A donor with 57 nuclei, in a field

An electron spin 1/2 has H = 200 Sᶻ + Σ A S·I (model values, MHz) with 1 × ⁷⁵As (I = 3/2, A = 60), 4 × ²⁹Si (I = 1/2, A = 20), 4 × ²⁹Si (I = 1/2, A = 8), 24 × ²⁹Si (I = 1/2, A = 3) and 24 × ²⁹Si (I = 1/2, A = 1). Bound the lowest energy E at M = Sᶻ + Σ Iᶻ = −21, 0 and 21.

Bounds are rounded outwards (lower ones down, upper ones up), and the pieces' minima and the coefficients in Hψ/ψ are rounded down. Gains and percentages come from the printed bounds.

A star of bonds has no sign problem, so by Perron–Frobenius each group's total spin K is maximal in the lowest state, K = (3/2, 2, 2, 12, 12). Give each a piece A S·K + βSᶻ − μm, with m = Sᶻ + Kᶻ. These sum to H − μM if Σβ = 200 + 4μ, and then E ≥ μM + the sum of their minima. Their lower Breit–Rabi levels are −A/4 − μm − ½√(A²(K+½)² + 2Aβm + β²), or AK/2 ± β/2 − μm in the stretched states m = ±(K+½). With μ = 0, β = (136, 46, 18, 0, 0) gives E ≥ −125.924 − 47.942 − 19.000 − 19.500 − 6.500 = −218.866 at every M.

Barta's bound is E ≥ min Hψ/ψ for any ψ > 0, with the off-diagonal elements made negative. View a group as 2K qubits with n up, and take ψ = Π zⁿ. To the diagonal energy, flip-flops add −Σ|A|z(2K − n)/2 with the electron up, and −Σ|A|n/(2z) with it down.

M = −21. The basis state Sᶻ = −1/2, Kᶻ = (3/2, 2, 0, −12, −12) gives E ≤ −(200 + 60×3/2 + 20×2 − 3×12 − 1×12)/2 = −141. With μ = −4 the minima are:
  A = 60, β = 68, at m = 1: −15 + 4 − ½√(120² + 8160 + 68²) ≥ −93.438
  A = 20, β = 26, at m = 3/2: −5 + 6 − ½√(50² + 1560 + 26²) ≥ −33.410
  A = 8, β = 28, at m = −1/2: −2 − 2 − ½√(20² − 224 + 28²) ≥ −19.492
  A = 3, β = 52, at m = −23/2: −0.75 − 46 − ½√(37.5² − 3588 + 52²) ≥ −58.177
  A = 1, β = 10, at m = −25/2 (stretched): 6 − 5 − 50 ≥ −49.000
So E ≥ −93.438 − 33.410 − 19.492 − 58.177 − 49.000 + 84 = −169.517. With z = (1.6, 1.6, 0.99, 0.23, 0.066), Hψ/ψ is at least:
  electron up, Σn = 8: −229.912 + 78n₁ + 26n₂ + 7.96n₃ + 1.845n₄ + 0.533n₅, least at (0, 0, 0, 0, 8): −225.648
  electron down, Σn = 9: −3 − 48.75n₁ − 16.25n₂ − 8.041n₃ − 8.022n₄ − 8.076n₅, least at (3, 4, 0, 0, 2): −230.402
So E ≥ −230.402 by Barta. Diagonalizing 806 states certifies [−153.730, −153.729], with ⟨Kᶻ⟩ ≈ (1.42, 1.90, 0.02, −11.90, −11.99).

M = 0. The basis state Sᶻ = −1/2, Kᶻ = (3/2, 2, 2, 7, −12) gives E ≤ −(200 + 60×3/2 + 20×2 + 8×2 + 3×7 − 1×12)/2 = −177.5. With μ = −0.9 the minima are:
  A = 60, β = 96, at m = 1: −15 + 0.9 − ½√(120² + 11520 + 96²) ≥ −107.823
  A = 20, β = 30, at m = 3/2: −5 + 1.35 − ½√(50² + 1800 + 30²) ≥ −39.706
  A = 8, β = 12, at m = 3/2: −2 + 1.35 − ½√(20² + 288 + 12²) ≥ −15.073
  A = 3, β = 37.4, at m = 9/2: −0.75 + 4.05 − ½√(37.5² + 1009.8 + 37.4²) ≥ −27.583
  A = 1, β = 21, at m = −21/2: −0.25 − 9.45 − ½√(12.5² − 441 + 21²) ≥ −15.950
So E ≥ −107.823 − 39.706 − 15.073 − 27.583 − 15.950 = −206.135. With z = (1.7, 1.7, 1.7, 1.7, 1), Hψ/ψ is at least:
  electron up, Σn = 29: −318.4 + 81n₁ + 27n₂ + 10.8n₃ + 4.05n₄ + n₅, least at (0, 0, 0, 5, 24): −274.15
  electron down, Σn = 30: −3 − 47.648n₁ − 15.883n₂ − 6.353n₃ − 2.383n₄ − n₅, least at (3, 4, 4, 19, 0): −280.165
So E ≥ −280.165 by Barta. Diagonalizing 4624 states certifies [−188.124, −188.123], with ⟨Kᶻ⟩ ≈ (1.46, 1.96, 1.94, 7.04, −11.94).

M = 21. The basis state Sᶻ = −1/2, Kᶻ = (3/2, 2, 2, 12, 4) gives E ≤ −(200 + 60×3/2 + 20×2 + 8×2 + 3×12 + 1×4)/2 = −193. With μ = −0.3 the minima are:
  A = 60, β = 121, at m = 1: −15 + 0.3 − ½√(120² + 14520 + 121²) ≥ −119.057
  A = 20, β = 40, at m = 3/2: −5 + 0.45 − ½√(50² + 2400 + 40²) ≥ −44.862
  A = 8, β = 15.8, at m = 3/2: −2 + 0.45 − ½√(20² + 379.2 + 15.8²) ≥ −17.588
  A = 3, β = 9, at m = 19/2: −0.75 + 2.85 − ½√(37.5² + 513 + 9²) ≥ −20.263
  A = 1, β = 13, at m = 11/2: −0.25 + 1.65 − ½√(12.5² + 143 + 13²) ≥ −9.420
So E ≥ −119.057 − 44.862 − 17.588 − 20.263 − 9.420 − 6.3 = −217.49. With z = (2.2, 2.2, 4, 12, 39), Hψ/ψ is at least:
  electron up, Σn = 50: −1247 + 96n₁ + 32n₂ + 20n₃ + 19.5n₄ + 20n₅, least at (0, 0, 4, 24, 22): −259
  electron down, Σn = 51: −3 − 43.637n₁ − 14.546n₂ − 5n₃ − 1.625n₄ − 0.513n₅, least at (3, 4, 4, 24, 16): −259.303
So E ≥ −259.303 by Barta. Diagonalizing 806 states certifies [−201.927, −201.926], with ⟨Kᶻ⟩ ≈ (1.48, 1.99, 1.99, 11.95, 4.06).

Each bound's distance from the upper end of E's enclosure, relative to that end's gain below the basis state. The last two bounds optimize a log ψ that is quadratic in the n's:
M | gain | pieces | Barta | quadratic, lower | quadratic, upper
−21 | 12.729 | 124% | 602% | −156.92 (25%) | −153.671 (0.46%)
0 | 10.623 | 170% | 866% | −191.82 (35%) | −188.094 (0.27%)
21 | 8.926 | 174% | 643% | −204.23 (26%) | −201.887 (0.44%)